SU(2) electrons at fillings 1/3, 9/10 and 5/3 of a Landau level that is 90% n = 1 and 10% n = 0, with Yukawa repulsion

Electrons with two degenerate flavours on the infinite plane are confined to a Landau level that is 90% n = 1 and 10% n = 0, with ν particles per flux quantum. Lengths are in magnetic lengths ℓ, and energies in e²/ℓ. The pair potential is v(r) = exp(−0.3r)/r, with transform v̂(k) = 2π/√(k² + 0.09). The level's form factor is F = 1 − (9/20)x, with x = k². We bound ε, the least interaction energy per particle less the uniform mean field, over all flavour states, in this projected model.

Bounds are rounded outwards: lower ones and their terms down, and upper ones (the trial states' energies) up. Gaps and percentages come from the printed numbers.

The guiding centres Rⱼ have a structure factor s = ⟨|Σⱼ exp(ik·Rⱼ)|²⟩/N ≥ 0, averaged over angles and without the mean density's peak. Write x = k² and [f] = ∫s f exp(−x/2) dx. A particle has on average aₘ = 2ν − 2(−1)ᵐ + [Lₘ] ≥ 0 partners of relative angular momentum m, with Laguerre's Lₘ(x). Swapping a pair's flavours gives −(−1)ᵐ, so the SU(2) generators' structure factor, also nonnegative, has moments [Lₘ]′ = 3 − (3/2)aₘ for even m and −3 + (1/2)aₘ for odd m. Pairs of holes can't be negative in number either, so aₘ ≥ 12 − 12/ν for odd m and 4 − 4/ν for even m. With U = (1 − (9/20)x)² v̂/(4π), ε = ε₀ + [U]/2, where ε₀ = −½∫U exp(−x/2) dx = −0.33093, rounded down. Since s ≥ 0, any W ≤ U has [W] ≤ [U], and any Y ≥ 0 has [Y] ≥ 0. A certificate is a W whose moment the constraints bound from below. Interval arithmetic proves each inequality for all x > 0.

ν = 1/3.
W = 0.093L₀ + 0.016L₁ + 0.077L₂ + 0.009L₃ = 0.195 − 0.197x + 0.104x²/2 − 0.009x³/6 ≤ U

x | 0.5 | 1 | 2.5 | 4 | 7 | 9.5 | 15
U | 0.3910 | 0.1449 | 0.0049 | 0.1582 | 0.8680 | 1.732 | 4.256
W | 0.1093 | 0.0485 | 0.0041 | 0.1430 | 0.8495 | 1.730 | 3.878

So [W] = 0.29 − 0.39ν + 0.093a₀ + 0.016a₁ + 0.077a₂ + 0.009a₃, and ε ≥ −0.33093 + 0.08000 = −0.25093.

ν = 9/10.
W = 0.048695L₀ − 0.000005L₁ + 0.05111L₂ − 0.000005L₃ − 0.00003L₄ + 0.000315L₅ = 0.10008 − 0.103655x + 0.054065x²/2 − 0.003025x³/6 + 0.001545x⁴/24 − 0.000315x⁵/120 ≤ U
Y = 0.00003L₀ − 0.00001L₁ + 0.00002L₂ − 0.00001L₃ + 0.00002L₄ − 0.00001L₅ = 0.00004 − 0.00003x + 0.00001x²/2 + 0.00003x³/6 − 0.00003x⁴/24 + 0.00001x⁵/120 ≥ 0

x | 0.5 | 1 | 1.4 | 2.4 | 4 | 7.4 | 10 | 16.8
U | 0.3910 | 0.1449 | 0.0561 | 0.0020 | 0.1582 | 0.9918 | 1.928 | 5.236
W | 0.0550 | 0.0230 | 0.0068 | 0.0020 | 0.0995 | 0.7438 | 1.644 | 5.213
Y | 0.00003 | 0.00002 | 0.00002 | 0.00003 | 0.0001 | 0.0002 | 0.0011 | 0.0366

So [W] − [Y]′ = 0.19864 − 0.20016ν + 0.04874a₀ + 0.05114a₂ + 0.00032a₅, and ε ≥ −0.33093 + 0.00924 = −0.32169.

ν = 5/3. Use the first certificate again.

So [W] = 0.032 + 0.093(a₀ − 8/5) + 0.016(a₁ − 24/5) + 0.077(a₂ − 8/5) + 0.009(a₃ − 24/5), and ε ≥ −0.33093 + 0.01600 = −0.31493.

Upper bounds come from Hartree–Fock states with full flavours and one partly filled. Uniform occupation f of a flavour gives its particles fε₀. One crystal with nearly the same aₘ as another is left out.

State | ν = 1/3 | ν = 9/10 | ν = 5/3
uniform occupation | −0.1103 | −0.2978 | −0.2868
stripes | −0.1991 (period 4.7) | −0.3057 (period 6.3) | −0.3045 (period 4.7)
triangular Wigner crystal | −0.2136 | −0.3081 (of holes) | −0.3074 (of holes)
triangular crystal of 2-particle bubbles | −0.1982 | – | −0.3043 (of holes)
triangular crystal of 3-particle bubbles | −0.1635 | – | −0.2974 (of holes)

Optimized lower bounds follow, first from the pair constraints up to a given m, and last with one group of them left out.

Constraints | ν = 1/3 | ν = 9/10 | ν = 5/3 | Time
s ≥ 0 alone | −0.3310 | −0.3310 | −0.3310 | –
m ≤ 1 | −0.3310 | −0.3310 | −0.3310 | 0.05 s
m ≤ 3 | −0.2504 | −0.3243 | −0.3149 | 0.1 s
m ≤ 5 | −0.2504 | −0.3216 | −0.3149 | 0.1 s
m ≤ 7 | −0.2504 | −0.3216 | −0.3149 | 0.1 s
m ≤ 11 | −0.2499 | −0.3216 | −0.3148 | 0.3 s
m ≤ 15 | −0.2498 | −0.3216 | −0.3147 | 0.4 s
m ≤ 19 | −0.2498 | −0.3216 | −0.3147 | 0.5 s
m ≤ 19 without aₘ ≥ 0 | −0.3310 | −0.3310 | −0.3147 | –
m ≤ 19 without the flavour channel | −0.2498 | −0.3216 | −0.3147 | –
m ≤ 19 without hole pairs | – | – | −0.3310 | –

With gaps relative to the best trial energy:
At ν = 1/3, −0.2498 ≤ ε ≤ −0.2136 (17%); at maximal polarization, the pair constraints of the one partly filled flavour give ε ≥ −0.2481.
At ν = 9/10, −0.3216 ≤ ε ≤ −0.3081 (4.4%); at maximal polarization, the pair constraints of the one partly filled flavour give ε ≥ −0.3085.
At ν = 5/3, −0.3147 ≤ ε ≤ −0.3074 (2.4%); at maximal polarization, the pair constraints of the one partly filled flavour give ε ≥ −0.3144.

The first amplitudes at the relaxations' optima are uncertified, and 0 means under 0.0005.

m | 0 | 1 | 2 | 3 | 4 | 5 | 6 | 7
pseudopotential Vₘ | 0.407 | 0.241 | 0.245 | 0.134 | 0.0936 | 0.0710 | 0.0563 | 0.0459
ν = 1/3: aₘ with pair constraints | 0 | 0 | 0 | 0 | 0.49 | 5.36 | 0.11 | 0
in the best trial state | 0 | 0.28 | 0 | 1.40 | 0 | 2.08 | 0 | 1.52
ν = 9/10: aₘ with pair constraints | 0 | 3.47 | 0 | 2.37 | 3.22 | 0 | 1.54 | 5.27
in the best trial state | 0 | 3.56 | 0 | 3.56 | 0 | 3.56 | 0 | 3.56
ν = 5/3: aₘ with pair constraints | 1.60 | 4.80 | 1.60 | 4.80 | 1.70 | 5.87 | 1.62 | 4.80